Stark shift of 2,6-difluoroaniline at 80 kV/cm

Treat 2,6-difluoroaniline (SMILES Nc1c(F)cccc1F) as a rigid rotor with principal axes a, b and c, ignoring nuclear spin and any torsion or inversion (whose tunnelling can average away a component of a real dipole). Its calculated dipole (B3LYP/def2-SVPD) is 0.82 D along the c axis. With no angular momentum about the field, a state is a function of the field's direction n = (x, y, z) in the frame (a, b, c). In GHz, with its rounded rotational constants, a coupling of 0.5034 per D·kV/cm and L = −i n×∇ on the unit sphere,

H = 2.32 L_x² + 1.75 L_y² + 0.996 L_z² − 33z.

Bound its lowest eigenvalue E, and how well 80 kV/cm orients the dipole. All claims are about this model, not about experiment.

Bounds, including derived ones and any figure marked "at least", are rounded outwards (lower ones down, upper ones up). Gaps and percentages come from the printed bounds.

The field term alone gives E ≥ −33. To use the kinetic energy, take Barta's bound E ≥ min Hψ/ψ with ψ = exp(k·n). The linear part of this local energy is (4.07k_z − 33)z, when k_x = k_y = 0, and the rest is −2.32(n×k)_x² − 1.75(n×k)_y² − 0.996(n×k)_z². Cancelling the linear part, with k ≈ (0, 0, 8.11), proves E ≥ −153, worse than before. The better choice k = (0, 0, 2.4) has

Hψ/ψ ≈ −23.232z − 10.08x² − 13.3632y².

Add 13.364(x² + y² + z² − 1), which is zero, and complete the squares:

3.284x² + 0.0008y² + 13.36(z − 0.8692)² − 23.4606.

Done in exact fractions, this gives E ≥ −23.461.

From above, k = (0, 0, 2.8) has |⟨n⟩| = coth 2|k| − 1/(2|k|) = 0.8214559, with |k| = 2.800000, and energy (0.8214559/2.800000)(2.035·2.8² − 33·2.8). Hence E ≤ −22.427.

For a convergent ladder, keep the spherical harmonics up to J, and within the rest replace the field term by its minimum, −33. That lowers H and leaves only shell J + 1 coupled; higher shells lie above 0.996(J + 2)(J + 3) − 33. At J = 0 the coupled levels solve E = −33²/[3(−28.93 − E)], the rest of shell 1 lies at −30.25 and −29.68, and the bound is the least of all these.

J | lower | Ritz (upper) | gap/|E| | time
0 | −39 | 0 | 174% | 3 ms
1 | −33 | −17 | 71% | 3 ms
2 | −25.2 | −21.4 | 17% | 4 ms
3 | −22.63 | −22.35 | 1.2% | 4 ms
4 | −22.476 | −22.463 | 0.058% | 6 ms
5 | −22.47053 | −22.47014 | 0.0017% | 8 ms
6 | −22.470401 | −22.470393 | 3.6×10⁻⁵% | 8 ms
7 | −22.470399 | −22.470398 | 4.5×10⁻⁶% | 10 ms

So the exponentials miss E by 4.4% from below and 0.19% from above, and the ladder passes them at J = 3 and J = 4. Second-order perturbation theory, −(33²/4.07)/3 = −89.2, is too low by at least 66. Harmonic libration about the field, with quanta 10.75 and 12.37, gives half their sum less 33, or −21.44, too high by at least 1.0.

E is concave in the field, and its slope against the relative field is −33⟨cos⟩, for the angle between dipole and field. At 79.2 and 80.8 kV/cm it is at least −22.19851 and −22.74259, against at most −22.47039 midway. So (−22.19851 + 22.47039)/0.01 ≤ 33⟨cos⟩ ≤ (−22.47039 + 22.74259)/0.01, and for 2,6-difluoroaniline ⟨cos⟩ lies in [0.82387, 0.82485]. The next eigenvalue of this H, 2.746 above E without a field, lies in [−12.60963, −12.60961] by the last row's matrices, which is 9.86076 to 9.86079 above it.

Gaps and ratios use the printed bounds unless stated. Intermediate decimals and uncertified values are each rounded from full precision. The comparisons with E use the table's best bounds, which are tighter than the worked exponentials'.